Weighted clusters for the spin-1/2 Heisenberg model in a field on the Union Jack lattice with centred triangles, J = (1, 1, 1, 1), h = 2

Spins 1/2 sit on the infinite Union Jack lattice with centred triangles. Its 2D cell has six sites (A, B, C1 to C4), and A(1,0) is A shifted by (1,0) cells. Each cell's 18 bonds form four symmetry classes:
class 1, J₁ = 1: A–A(1,0), A–A(0,1) (making a connected net)
class 2, J₂ = 1: A–B, A–B(1,0), A–B(0,−1), A–B(1,−1) (making a connected net)
class 3, J₃ = 1: A–C1, A–C1(1,0), A–C2, A–C2(1,0), A–C3, A–C3(0,−1), A–C4, A–C4(0,−1) (spokes, making a connected net)
class 4, J₄ = 1: B–C1(0,1), B–C2, B–C3, B–C4(−1,0) (spokes, making four-arm stars)
H = Σ J Sᵢ·Sⱼ − h Σ Sᶻᵢ counts each bond once, with h = 2 and ħ = 1. Bound the ground-state energy per site, e.

Bounds are rounded outwards (lower ones down, upper ones up), and the levels in the term-by-term sum down. Gaps and percentages come from the printed numbers.

Let c₁, c₂, c₃, c₄ be the means of ⟨S·S⟩ over each class and m(A), m(B), m(C) those of ⟨Sᶻ⟩ over each letter's sites. Then e = (1/3)c₁ + (2/3)c₂ + (4/3)c₃ + (2/3)c₄ − (1/3)m(A) − (1/3)m(B) − (4/3)m(C). Let each bond take the field 0.125 |J| from an A site, 0.25 |J| from a B site and (2/3)|J| from a C site. One bond splits by its total Sᶻ, with levels −0.75, 0.25, 0.125, 0.375 in class 1; −0.25 ± √(0.5² + 0.0625²), 0.0625, 0.4375 in class 2; −0.25 ± √(0.5² + (13/48)²), −7/48, 31/48 in class 3; −19/24, 7/24, −5/24, 17/24 in class 4. Term by term, e ≥ −(1/3) × 0.75 − (2/3) × 0.7539 − (4/3) × 0.8187 − (2/3) × 19/24 > −2.3720.

Any state bounds e from above. These repeat a unit along the given cell vectors, perhaps with commuting or disjoint gates on top, so that interval arithmetic can evaluate them on the infinite lattice.
optimized unit | repeated by | e ≤
six unentangled spins | (1,0) (0,1) | −0.9166
six spins with 18 commuting gates exp(−iθSᶻSᶻ), one a bond, in local axes | (1,0) (0,1) | −1.0078
one 12-site cluster | (1,1) (1,−1) | −0.9813
one 12-site cluster joined by three 4-site gates | (1,1) (1,−1) | −1.0033

For Anderson's cluster bound, spread one cell's total couplings, 2 for c₁, 4 for c₂, 8 for c₃, 4 for c₄, −2 for m(A), −2 for m(B) and −8 for m(C), over the matching terms in a cluster, to make an operator W. Averaged over its symmetry copies, ⟨W⟩ = 6e in the ground state, so e ≥ λ/6 for its lowest eigenvalue λ. The weights can be tuned, and other terms added with weights that cancel over equivalent places, since neither changes that average. These are six of 50 clusters tried with tuned weights, each the best trade-off of bound and simplicity in its size range, except V, picked as a weaker contrast:
I, a class-1 bond with four of its 26 neighbours: A, A(1,0), C1(1,0), C2(1,0), B(1,0), B(1,−1)
II, A with seven of its 16 neighbours: A, A(−1,0), C1, C2, B, B(0,−1), C3, C3(0,−1)
III, a class-2 bond with eight of its 18 neighbours: A, B, C2, C3, A(−1,0), A(0,1), C1, C4, B(1,0), B(0,−1)
IV, a class-2 bond with ten of its 18 neighbours: A, B, C2, C3, A(−1,0), A(0,1), C1, C4, B(1,0), B(0,−1), C2(1,0), C3(0,−1)
V, a class-1 square with eight of its 41 neighbours: A, A(1,0), A(1,1), A(0,1), C3, C1(1,0), C4(1,0), C2(1,1), B, B(2,0), B(1,1), B(1,−1)
VI, a class-2 bond with twelve of its 18 neighbours: A, B, C2, C3, A(−1,0), A(0,1), C1, C4, B(1,0), B(0,−1), C2(1,0), C3(0,−1), A(1,0), A(0,−1)

The table has certified lower bounds on e, with the number of free weights in brackets. The gap is from a row's best bound to the best trial state's energy, relative to that energy's magnitude, 1.0078.
cluster | sites | bonds by class | equal weights | tuned weights | added pair terms | added three-site terms | gap | seconds
I | 6 | 1+4+4+2 | −1.0824 | none free | none free | none free | 7.4% | 0.1
II | 8 | 1+4+6+4 | −1.1144 | −1.0655 (6) | −1.0639 (14) | −1.0599 (36) | 5.2% | 0.9
III | 10 | 2+7+8+4 | −1.0750 | −1.0501 (10) | −1.0495 (26) | −1.0493 (78) | 4.1% | 4
IV | 12 | 2+7+10+6 | −1.0908 | −1.0399 (13) | −1.0387 (45) | not run | 3.1% | 6
V | 12 | 4+8+8+4 | −1.0891 | none free | none free | none free | 8.1% | 0.6
VI | 14 | 4+9+12+6 | −1.0874 | −1.0370 (17) | −1.0356 (73) | not run | 2.8% | 31
On VI, tuned weights close 63% of the gap from −1.0874 and added pair terms 1.8%. The 10 sites of III beat the 12 of V by 0.0398.

Number the sites of III from 1 to 10. Each row's terms share its weight evenly.
for | terms | equal weight | mean in a ground state of that W | tuned weight
c₁ | 1–5, 1–6 | 2 | 0.151 | 2
c₂ | 1–2 | 4/7 | −0.103 | 1.26
c₂ | 1–9, 1–10 | 8/7 | −0.267 | 1.47
c₂ | 2–5, 2–6 | 8/7 | −0.440 | 0.9
c₂ | 5–10, 6–9 | 8/7 | −0.374 | 0.37
c₃ | 1–3, 1–4 | 2 | −0.348 | 3.16
c₃ | 1–7, 1–8 | 2 | −0.328 | 2.03
c₃ | 3–5, 4–6 | 2 | −0.254 | 1.97
c₃ | 5–7, 6–8 | 2 | −0.288 | 0.84
c₄ | 2–3, 2–4 | 2 | 0.141 | 2.72
c₄ | 7–10, 8–9 | 2 | 0.245 | 1.28
m(A) | 1 | −2/3 | −0.404 | −0.79
m(A) | 5, 6 | −4/3 | −0.306 | −1.21
m(B) | 2 | −2/3 | 0.285 | −1.71
m(B) | 9, 10 | −4/3 | 0.442 | −0.29
m(C) | 3, 4 | −4 | 0.462 | −6.07
m(C) | 7, 8 | −4 | 0.462 | −1.93
Equal weights let c₂ be −0.440 on 2–5 but −0.103 on the equivalent 1–2. Tuning gives these two terms the weights 0.45 and 1.3, and both means become −0.303 in a mixture of the tuned W's lowest states. For total Sᶻ = 0, 1, 2, 3, 4, W's lowest levels are −5.8954, −6.1963, −6.3017, −6.3003, −6.1846, and no other sector goes below the least of them. With these rounded weights, interval Cholesky factorization proves W ≥ −6.3017, so e ≥ −1.0503. The table's −1.0501 comes from a separate certificate, with the weights tuned to seven decimals.

That optimum still tells apart operators that the lattice makes equivalent. Added terms equalize the set below, the best of up to four tried, using three of the 16 further free weights.
added terms | mean beforehand | weight
SˣSˣ + SʸSʸ on 1–2 | −0.117 | −0.4
SˣSˣ + SʸSʸ on 1–9, 1–10 | −0.117 | −0.64
SˣSˣ + SʸSʸ on 2–5, 2–6 | −0.112 | 0.43
SˣSˣ + SʸSʸ on 5–10, 6–9 | −0.108 | 0.61
The 17 earlier weights are now 2, 1.5, 2.03, 0.52, −0.05, 2.85, 2.32, 1.69, 1.14, 1.96, 2.04, −1.13, −0.87, −1.45, −0.55, −4.99, −3.01. With this rounding, W ≥ −6.2976, so e ≥ −1.0496, a gain of 0.0007. The table's −1.0495 comes from a separate certificate, with all 26 free weights tuned to seven decimals.

The best lower bound is the table's entry for VI with added pair terms, whose certificate isn't printed. So −1.0356 ≤ e ≤ −1.0078, which is 0.0912 to 0.1190 below the unentangled state's −0.9166.
uncertified mean | optimum of cluster VI | best trial state | difference × coefficient in e
c₁ | 0.1671 | 0.1942 | 0.0090
c₂ | −0.3016 | −0.2753 | 0.0175
c₃ | −0.2923 | −0.2900 | 0.0031
c₄ | 0.2372 | 0.2433 | 0.0041
m(A) | −0.3775 | −0.4150 | 0.0125
m(B) | 0.4530 | 0.4738 | −0.0069
m(C) | 0.4751 | 0.4837 | −0.0115
The last column adds up to 0.0278, which is cluster VI's gap.

Retuning cluster IV, without added terms, at other values of h gives these bounds, beside some of its uncertified means:
h | e ≥ | m(A) | m(B) | m(C)
0.5 | −0.6533 | −0.13 | −0.21 | 0.33
1 | −0.7410 | −0.10 | −0.27 | 0.38
1.5 | −0.8776 | −0.35 | 0.39 | 0.47
2.5 | −1.2045 | −0.37 | 0.45 | 0.48
3 | −1.3700 | −0.37 | 0.45 | 0.48
4 | −1.7267 | −0.15 | 0.49 | 0.49
Used as a trial state at another h, the original ground state has energy e + (−(1/6)m(A) − (1/6)m(B) − (2/3)m(C))(h − 2), which can't be below that row's bound. Since e ≤ −1.0078, h = 4 gives (1/6)m(A) + (1/6)m(B) + (2/3)m(C) ≤ (−1.7267 + 1.0078)/(−2) ≤ 0.360 and h = 1 gives (1/6)m(A) + (1/6)m(B) + (2/3)m(C) ≥ (−0.7410 + 1.0078)/1 ≥ 0.266.